A one-dimensional cluster A₃B with contact forces

The real line holds three bosons A of mass 2 and one particle B of mass 1. H = Σpᵢ²/2mᵢ + Σgᵢⱼδ(xᵢ − xⱼ) over six pairs (ħ = 1), where g(AA) = −4 and g(AB) = −1. Is A₃B stable, and where is the bottom E of its spectrum?

Decimal bounds, including those on the margin of stability, are rounded outwards (lower ones down, upper ones up). Percentages come from the printed bounds.

A pair of reduced mass μ has the cusp exp(−κ|x|), with κ = −μg: κ(AA) = 4 × 1 = 4 and κ(AB) = 1 × 2/3 = 2/3. So A₂ is bound at −½ × 4 × 4 = −8 and AB is bound at −½ × 2/3 × 1 = −1/3.

Hall–Post: the internal kinetic energy is the sum of the pairs' relative ones with weights (mᵢ + mⱼ)/7, and each weight divides that pair's energy. That gives E ≥ −3 × 8/(4/7) − 3 × (1/3)/(3/7) = −133/3 ≥ −44.3334.

Barta: E is at least the least Hψ/ψ of any positive ψ. The product ψ of the six cusps cancels every δ, and decays in each gap at the rate a = Σκ of the pairs spanning it. With vᵢ = −∂ᵢ ln ψ/mᵢ, the two orderings up to reflection have
ordering | a | v | Hψ/ψ = −Σ½mv² | probability
AAAB | 26/3, 28/3, 2 | −13/3, −1/3, 11/3, 2 | −169/9 − 1/9 − 121/9 − 2 = −103/3 | 13/16
AABA | 26/3, 28/3, 26/3 | −13/3, −1/3, 2/3, 13/3 | −169/9 − 1/9 − 2/9 − 169/9 = −341/9 | 3/16
The least value, in AABA, proves E ≥ −341/9 ≥ −37.8889. The probabilities go as 1/Πa, and averaging gives E ≤ −35.

The v need not be a gradient. Squaring ∂ᵢ + mᵢvᵢ proves E ≥ −max Σ½mv² whenever the separation speeds of two neighbours, before and after their exchange, add up to at least −2g: 8 for AA and 2 for AB. The optimum rounds to this, with v reversed and negated in mirror images.
ordering | v | Σ½mv²
AAAB | −4.38, −0.38, 3.62, 2.29 | 35.05525
AABA | −4.24, −0.24, 0.76, 4.09 | 35.0521
In AAAB, for instance, AA has 2 × 4 = 8 and AB has −1.33 + 3.33 = 2 with AABA. Hence E ≥ −35.05525.

For an upper bound, let the rate in a gap depend freely on the two groups that it separates: a = 8.7 for A–A₂B, 2.2 for B–A₃ and 9.4 for A₂–AB.
ordering | probability | v | Σ½mv² | contacts Σga
AAAB | 0.7982 | −4.35, −0.35, 3.6, 2.2 | 34.43 | −34.8 − 37.6 − 2.2 = −74.6
AABA | 0.2018 | −4.35, −0.35, 0.7, 4.35 | 38.21 | −34.8 − 9.4 − 8.7 = −52.9
The unrounded entries give E ≤ −35.0307, and sums of 3, 8 and 24 such functions, with identical particles told apart and then symmetrized, give −35.0364, −35.0405 and −35.0417 (0.92 s).

Against E ≤ −35.0417, relative gaps are 27% for Hall–Post, 8.1% for Barta and 0.037% for the unrounded v, whose bound is −35.0546 (10 ms). Uncertified, the optimum's multipliers (and the trial state) give probability 0.782 (0.789) to AAAB and 0.218 (0.211) to AABA, while ⟨δ⟩ is 5.38 (5.38) for AA and 1.84 (1.84) for AB.

The same bound on the fragments gives thresholds of −32 for B + A₃, at least −9.3509 for A + A₂B and −25/3 for A₂ + AB. So A₃B is stable, by at least 3.0417 and at most 3.0546, against B + A₃.